A particle in a floor plan of 13 rectangles

· A B · · ·
C D E F G H
I J K L M ·

The columns are 1, 2, 2, 1, 4 and 2 wide, and the rows, from the top, 4, 3 and 3 high. Bound the lowest eigenvalue λ of the continuum −∇² in the lettered region, with ψ = 0 on its walls. How much does λ rise when one rectangle is removed?

Bounds, including those on each rise, are rounded outwards (lower ones down, upper ones up). Gaps and rises come from the printed bounds.

Enlarging the region lowers λ, so the enclosing 12×10 box gives λ ≥ π²(1/144 + 1/100) ≥ 0.1672. Rounding it into a disc of the same area 82 also lowers it (Faber–Krahn), so λ ≥ 2.4048²π/82 ≥ 0.2215. Along a wall-to-wall chord of length ℓ, the kinetic energy is at least π²/ℓ² per unit probability. Summed over the axis-parallel chords through a point, 1/ℓ² is 1/144 + 1/100 = 61/3600 in D and E; 1/100 + 1/100 = 1/50 in J and K; 1/144 + 1/36 = 5/144 in C, F and G; 1/100 + 1/36 = 17/450 in I, L and M; 1/100 + 1/16 = 29/400 in A and B; 1/144 + 1/9 = 17/144 in H. So λ ≥ 61π²/3600 ≥ 0.1672.

The inscribed 10×6 rectangle CDEFGIJKLM gives λ ≤ 17π²/450 ≤ 0.3729. A better trial state mixes the normalized ground states of two rectangles, each extended by zero: u₁ on CDEFGIJKLM (10×6, level 0.3729) and u₂ on ABDEJK (4×10, level 0.7156). Where they overlap, (∫uᵢuⱼ, ∫∇uᵢ·∇uⱼ) is (0.459, 0.0908) for u₁u₂. These are rounded to the safe side, and ψ = 5u₁ + u₂ has ∫ψ² ≥ 30.59 and ∫|∇ψ|² ≤ 10.9461, so λ ≤ 0.3579.

Hersch's method gives each shared edge its own number p, and adds p∫ψ² over that edge to the energy on one side and −p∫ψ² on the other, which changes nothing in total. Each rectangle then separates into intervals with these Robin coefficients at their ends (∞ at walls), and λ is at least the lowest rectangle's level. The table gives each interval's two coefficients and its ground state, with rounded constants and coordinates measured within the rectangle, and adds up the exact levels, each rounded down.

rectangle | x ends: ground state | y ends: ground state | level ≥
A | (∞, −0.09): sin(0.724x) | (−0.48, ∞): sinh(0.456(4−y)) | 0.523 − 0.208 = 0.315
B | (0.09, ∞): sin(0.839(2−x)) | (−0.63, ∞): sinh(0.621(4−y)) | 0.703 − 0.387 = 0.316
C | (∞, −1.03): sinh(0.301x) | (0.25, ∞): sin(0.647(3−y)) | −0.091 + 0.418 = 0.327
D | (1.03, −0.17): sin(0.399x + 0.37) | (0.12, 0.48): cos(0.393y − 0.30) | 0.159 + 0.154 = 0.313
E | (0.17, 0.17): cos(0.401x − 0.40) | (0.07, 0.63): sin(0.395(3−y) + 0.56) | 0.160 + 0.156 = 0.316
F | (−0.17, 0.19): sinh(0.111(1−x) + 0.67) | (0.09, ∞): sin(0.575(3−y)) | −0.013 + 0.330 = 0.317
G | (−0.19, 0.93): sin(0.0646(4−x) + 0.069) | (0.06, ∞): sin(0.559(3−y)) | 0.004 + 0.312 = 0.316
H | (−0.93, ∞): sinh(0.876(2−x)) | (∞, ∞): sin(πy/3) | −0.767 + 1.096 = 0.329
I | (∞, −0.92): sin(0.486x) | (∞, −0.25): sin(0.282y) | 0.236 + 0.079 = 0.315
J | (0.92, −0.19): sin(0.356x + 0.37) | (∞, −0.12): sin(0.434y) | 0.126 + 0.188 = 0.314
K | (0.19, 0.01): cos(0.299x − 0.57) | (∞, −0.07): sin(0.475y) | 0.089 + 0.225 = 0.314
L | (−0.01, 0.13): cos(0.338x + 0.030) | (∞, −0.09): sin(0.459y) | 0.114 + 0.210 = 0.324
M | (−0.13, ∞): sin(0.286(4−x)) | (∞, −0.06): sin(0.482y) | 0.081 + 0.232 = 0.313

Hence λ ≥ 0.313, set by D and M. Subdividing tightens this. Each row below uses the optimal p on its grid for the lower bound, and Rayleigh–Ritz with piecewise biquadratic functions for the upper one. Graded parts grow as 1:3:5:… from both ends.

parts per side | numbers p | functions | lower | upper | gap/upper | time
1 | 17 | 35 | 0.316 | 0.336 | 6.0% | 9 ms
2 equal | 86 | 173 | 0.3228 | 0.3323 | 2.9% | 20 ms
4 equal | 380 | 761 | 0.3269 | 0.3314 | 1.4% | 40 ms
8 equal | 1592 | 3185 | 0.3290 | 0.3311 | 0.63% | 0.1 s
8 graded | 1592 | 3185 | 0.32987 | 0.33086 | 0.30% | 0.2 s
16 graded | 6512 | 13025 | 0.33054 | 0.33083 | 0.088% | 0.9 s

The certificate's 0.313 closes 84% of the gap between Faber–Krahn's 0.2215 and the upper bound 0.33083.

Removing a rectangle can only raise λ. The same method encloses the new level, here for seven of the rectangles, favouring the well-occupied ones, beside the (uncertified) probability that each held before. Rises are measured from [0.33054, 0.33083].

removed | probability | lower | upper | rise
A | 1.3% | 0.3565 | 0.3570 | 7.7% to 8.1%
D | 12% | 0.4422 | 0.4429 | 33% to 34%
E | 23% | 0.5852 | 0.5866 | 76% to 78%
F | 8.8% | 0.5355 | 0.5365 | 61% to 63%
G, which cuts off H | 13% | 0.4422 | 0.4430 | 33% to 35%
J | 6.8% | 0.4252 | 0.4263 | 28% to 29%
K | 15% | 0.5668 | 0.5687 | 71% to 73%